Ground-state bootstrap of an anharmonic well in a magnetic field

A spinless particle of unit mass and charge moves in ℝ³, with ħ = 1, in a uniform field B = 2 along z. H = ½(p − A)² + V, with A = ½B(−y, x, 0) and
  V = x² + x⁴ + 0.5y⁴ + 2z² + z⁴ − x²y² + 0.5x²z² − 2yz.
Bound the ground energy E₀ on both sides.

Bounds, including those on V and trial energies, are rounded outwards (lower ones down, upper ones up). Widths, growth factors and percentages come from the printed numbers, and keep two significant digits.

Expanded,
  H = 0.5p_x² + 0.5p_y² + 0.5p_z² − xp_y + yp_x + x⁴ − x²y² + 0.5x²z² + 0.5y⁴ + z⁴ + 1.5x² + 0.5y² − 2yz + 2z².
Means are averaged over the symmetries x → −x with complex conjugation; (x, y, z) → (−x, −y, −z). The equations of motion are
  i[H, x] = p_x + y
  i[H, y] = p_y − x
  i[H, z] = p_z
  i[H, p_x] = p_y − 4x³ + 2xy² − xz² − 3x
  i[H, p_y] = −p_x + 2x²y − 2y³ − y + 2z
  i[H, p_z] = −x²z − 4z³ + 2y − 4z
and stationarity gives
  O = xy: ⟨xp_y⟩ + ⟨yp_x⟩ − ⟨x²⟩ + ⟨y²⟩ = 0
  O = xp_x: ⟨p_x²⟩ + ⟨xp_y⟩ + ⟨yp_x⟩ − 4⟨x⁴⟩ + 2⟨x²y²⟩ − ⟨x²z²⟩ − 3⟨x²⟩ = 0
  O = yp_y: ⟨p_y²⟩ − ⟨xp_y⟩ − ⟨yp_x⟩ + 2⟨x²y²⟩ − 2⟨y⁴⟩ − ⟨y²⟩ + 2⟨yz⟩ = 0
  O = zp_z: ⟨p_z²⟩ − ⟨x²z²⟩ − 4⟨z⁴⟩ + 2⟨yz⟩ − 4⟨z²⟩ = 0
No operator lowers the ground energy, so ⟨O†[H, O]⟩ ≥ 0:
  O = x − iy: −⟨xp_y⟩ + ⟨yp_x⟩ + ⟨x²⟩ + ⟨y²⟩ + 1 ≥ 0
  O = p_x + ip_y: −⟨p_x²⟩ − ⟨p_y²⟩ + 4⟨x³p_y⟩ + 2⟨x²yp_x⟩ − 2⟨xy²p_y⟩ + ⟨xz²p_y⟩ − 2⟨y³p_x⟩ + 3⟨xp_y⟩ − ⟨yp_x⟩ + 2⟨zp_x⟩ + 5⟨x²⟩ + 2⟨y²⟩ + 0.5⟨z²⟩ + 2 ≥ 0
  O = p_x − ip_y: ⟨p_x²⟩ + ⟨p_y²⟩ − 4⟨x³p_y⟩ − 2⟨x²yp_x⟩ + 2⟨xy²p_y⟩ − ⟨xz²p_y⟩ + 2⟨y³p_x⟩ − 3⟨xp_y⟩ + ⟨yp_x⟩ − 2⟨zp_x⟩ + 5⟨x²⟩ + 2⟨y²⟩ + 0.5⟨z²⟩ + 2 ≥ 0
  O = p_x − ix: −⟨p_x²⟩ + ⟨xp_y⟩ − ⟨yp_x⟩ − 4⟨x⁴⟩ + 2⟨x²y²⟩ − ⟨x²z²⟩ + 3⟨x²⟩ − ⟨y²⟩ + 0.5⟨z²⟩ + 2 ≥ 0
  O = p_z − iz: −⟨p_z²⟩ − ⟨x²z²⟩ − 4⟨z⁴⟩ + 0.5⟨x²⟩ + 2⟨yz⟩ + 2⟨z²⟩ + 2.5 ≥ 0
Products of x and p are Weyl-ordered.

The lowest Landau level and V ≥ −0.114, which a sum of squares proves, give E₀ ≥ 0.886. With mixed moments, H equals 2.26 + Σ v†Gv, where the positive pivots of G's Gaussian elimination show that it is a sum of squares:
  v = (z², y², x², 1), G = [1, 0, 0.25, −0.355; 0, 0.5, −0.5, −0.2375; 0.25, −0.5, 1, 0.04; −0.355, −0.2375, 0.04, 0.295], pivots ≈ 1.0, 0.50, 0.44, 0.029
    v†Gv = x⁴ − x²y² + 0.5x²z² + 0.5y⁴ + z⁴ + 0.08x² − 0.475y² − 0.71z² + 0.295
  v = (p_z, p_y, ip_x, iz, iy, x), G = [0.5, 0, −0.058, −1.13, 0.314, 0; 0, 0.5, −0.36, 0.257, −0.603, −0.5; −0.058, −0.36, 0.5, 0, 0.5, 0.822; −1.13, 0.257, 0, 2.71, −1, −0.15; 0.314, −0.603, 0.5, −1, 0.975, 0.805; 0, −0.5, 0.822, −0.15, 0.805, 1.42], pivots ≈ 0.50, 0.50, 0.23, 0.012, 0.0045, 0.0081
    v†Gv = 0.5p_x² + 0.5p_y² + 0.5p_z² − xp_y + yp_x + 1.42x² + 0.975y² − 2yz + 2.71z² − 2.555
So E₀ ≥ 2.26.

By themselves, squares O†O with O above weight 2 add nothing, since their leading terms can't cancel. They count in the rows that impose both ⟨O†O⟩ ≥ 0 and ⟨O†[H, O]⟩ ≥ 0. The weights are 1 for x, y and z and 2 for each momentum. The table has the least and greatest ⟨H⟩ that the constraints allow, for all O up to a weight, from exactly checked semidefinite duals. The width between them is relative to E₀ − min V ≈ 2.84.

constraints | free moments | lower | upper | width | seconds
squares only | 21 | 2.29 | none | — | 0.03
both, weight 2 | 20 | 2.29 | 3.58 | 0.45 | 0.07
both, weight 3 | 56 | 2.7219 | 2.813 | 0.032 | 0.3
both, weight 4 | 121 | 2.727765 | 2.7299 | 7.5×10⁻⁴ | 4
both, weight 5 | 245 | 2.72783233 | 2.727844 | 4.1×10⁻⁶ | 50

A trial state with 24 oscillator states a mode gives E₀ ≤ 2.72783285. With constraints left out at weight 4, each bound's distance from the opposite end of the best interval, [2.72783233, 2.72783285], grows by the factor in brackets:

restriction | lower | upper
momenta appear in no product | 2.710 (×260) | 3.47 (×360)
no product of two momenta | 2.72722 (×9.0) | 2.7308 (×1.4)
no O above weight 2 mixes variables | 2.710 (×260) | 2.806 (×38)
⟨O†[H, O]⟩ ≥ 0 only to weight 3, stationarity kept | 2.7219 (×87) | 2.813 (×41)
⟨O†O⟩ only to weight 3 | 2.7239 (×58) | 2.758 (×15)

With ⟨H⟩ at most the trial state's energy, the constraints bound other means, beside uncertified values.

mean of | certified at weight 4 | an optimum with squares only
L = xp_y − yp_x | [0.08295, 0.08390] | 0.26
x² + y² | [0.63054, 0.63154] | 0.98
x² − y² | [−0.19764, −0.19671] | −0.47
(x² + y²)² | [0.7784, 0.7800] | 0.95

The trial states (x + iy)ᵐ exp(−(x² + y²)/4v − z²/0.76) have energies
  m = 0: 0.25/v + 217777/190000 + 2.095v + 3.5v² ≤ 2.889 at v = 0.25
  m = 1: 0.5/v + 27777/190000 + 4.19v + 10.5v² ≤ 3.840 at v = 0.23
At B = 0, weight 4 and a trial state put the ground energy in [2.43499, 2.43511], so the diamagnetic shift is in [0.292722, 0.292843]. Keeping the zero-field state adds B²⟨x² + y²⟩/8 ≈ 0.3578, which is 22% above the shift's upper bound. In other fields, at weight 4:

B | E₀ | ⟨xp_y − yp_x⟩
1 | [2.5120, 2.5142] | [0.0415, 0.0442]
3 | [3.0466, 3.0487] | [0.1168, 0.1243]
4 | [3.4324, 3.4347] | [0.151, 0.163]